A ground-state bootstrap for a spin-½ chain with XZX, ZZ and Z terms

Each site n ∈ ℤ has a spin ½, with Pauli matrices Xₙ, Yₙ, Zₙ, and

H = Σₙ [−XₙZₙ₊₁Xₙ₊₂ + ZₙZₙ₊₁ − Zₙ].

Without a trial state, bound ⟨Zₙ⟩ and the energy per site, e, in every translation-invariant ground state.

Bounds are rounded outwards (lower ones down, upper ones up). Widths and percentages come from the printed bounds.

A ground state is stationary and no local operator A can lower its energy, so ⟨[H, A]⟩ = 0 and ⟨A†[H, A]⟩ ≥ 0. Here

[H, Xₙ] = 2i(−Yₙ + Zₙ₋₁Yₙ + YₙZₙ₊₁ − Xₙ₋₁YₙXₙ₊₁),
[H, Yₙ] = 2i(Xₙ − Zₙ₋₁Xₙ − XₙZₙ₊₁ − Xₙ₋₂Zₙ₋₁Zₙ + Xₙ₋₁XₙXₙ₊₁ − ZₙZₙ₊₁Xₙ₊₂),
[H, Zₙ] = 2i(Xₙ₋₂Zₙ₋₁Yₙ + YₙZₙ₊₁Xₙ₊₂).

A semidefinite program over locally translation-invariant density matrices on four spins gives only ⟨Zₙ⟩ ≥ −1. Each line adds one equation, or the real part of one inequality, rescaled and with its strings translated to the origin. It was picked for its gain and brevity, from up to 12 violated ones tried at that step. Its value at the previous optimum and the program's new bound follow. Any last steps that gained almost nothing are left out.
- A = X₁X₂ + iX₁Y₂ + iY₁X₂: ⟨7Z₁ − 5Z₁Z₂ − 2X₁X₃ − 2Z₁Z₃ + 3X₁Z₂X₃ + 2Z₁Z₂Z₃⟩ ≥ 2 (was −16.00), and now ⟨Zₙ⟩ ≥ −0.412.
- A = X₂ − 2Z₁X₂ − 2iZ₁Y₂: ⟨33Z₁ − 22Z₁Z₂ − 4Z₁Z₃ + 17X₁Z₂X₃ + 4Z₁Z₂Z₃ − 8X₁Z₂X₃Z₄⟩ ≥ 12 (was 4.46), and now ⟨Zₙ⟩ ≥ −0.292.

Starting afresh from ⟨Zₙ⟩ ≤ 1:
- A = 2X₂ + 2Z₁X₂ − iZ₁Y₂: ⟨3Z₁ + 10Z₁Z₂ + 4Z₁Z₃ − 11X₁Z₂X₃ + 8Z₁Z₂Z₃ − 4X₁Z₂X₃Z₄⟩ ≤ 0 (was 25.00), and now ⟨Zₙ⟩ ≤ 0.661.
- A = 2X₁ + X₁Z₂ − iY₁Z₂: ⟨Z₁ − 4Z₁Z₂ − 2Z₁Z₃ + 4X₁Z₂X₃ − 2Z₁Z₂Z₃ + Z₁X₂Z₃X₄⟩ ≥ 1 (was 0.90), and now ⟨Zₙ⟩ ≤ 0.657.

Starting afresh from e ≤ 2.171:
- A = X₁X₂ + iX₁Y₂ − Y₁Y₂: ⟨7Z₁ − 5Z₁Z₂ − X₁X₃ − 2Z₁Z₃ + 3X₁Z₂X₃ + 2Z₁Z₂Z₃ − Z₁X₂Z₃X₄⟩ ≥ 2 (was −16.49), and now e ≤ 0.238.
- A = X₂ − 2iY₂ − 2iZ₁Y₂: ⟨3Z₁ + 10Z₁Z₂ − 12X₁X₃ + 4Z₁Z₃ − 25X₁Z₂X₃ + 8Z₁Z₂Z₃ − 8Z₁X₂Z₃X₄⟩ ≤ 0 (was 39.61), and now e ≤ 0.041.
- A = 2X₁X₂ + iX₁Y₂ + 2Y₁Y₂: ⟨Z₁ − 9Z₁Z₂ − 2X₁X₃ + 8Z₁Z₃ + 9X₁Z₂X₃ + 2Z₁X₂Z₃X₄⟩ ≥ 0 (was −10.14), and now e ≤ −0.039.

The state may be averaged over complex conjugation and over the Pauli strings that commute with H, which settles many equations. With the remaining ones that fit the window (for single strings A within it), and the inequalities of all A on k adjacent spins, the bounds are as follows. Widths are those of e, relative to the estimate |e| ≈ 1.26096 from the trial state below.

spins | k | equations | ⟨Zₙ⟩ | e | width / |e| | time
3 | 1 | 0 | −0.416 to 0.836 | −1.482 to 0.001 | 118% | 0.06 s
4 | 2 | 0 | −0.236 to 0.654 | −1.482 to −0.368 | 88% | 0.08 s
5 | 3 | 6 | −0.014 to 0.352 | −1.316 to −0.774 | 43% | 0.3 s
6 | 4 | 24 | 0.029 to 0.308 | −1.2965 to −0.948 | 28% | 4 s

A matrix-product state of bond dimension 32 has ⟨Zₙ⟩ = 0.2264 and proves e ≤ −1.26096. On six spins:

conditions | ⟨Zₙ⟩
equations only | −0.980 to 0.830
equations, k = 1 | −0.250 to 0.660
equations, k = 2 | −0.068 to 0.550
equations, k = 3 | 0.0006 to 0.327
equations, k = 4 | 0.029 to 0.308
e ≤ −1.26096 only | 0.059 to 0.401
equations, k = 4, e ≤ −1.26096 | 0.138 to 0.307

On six spins positivity alone gives e ≥ −1.2978, and commutators raise that to −1.2965, closing about 4% of its gap to −1.26096. Without a trial state, the best bounds are 0.029 ≤ ⟨Zₙ⟩ ≤ 0.308 and −1.2965 ≤ e ≤ −0.948. They come from the first table's row for six spins. The programs' certificates are not printed.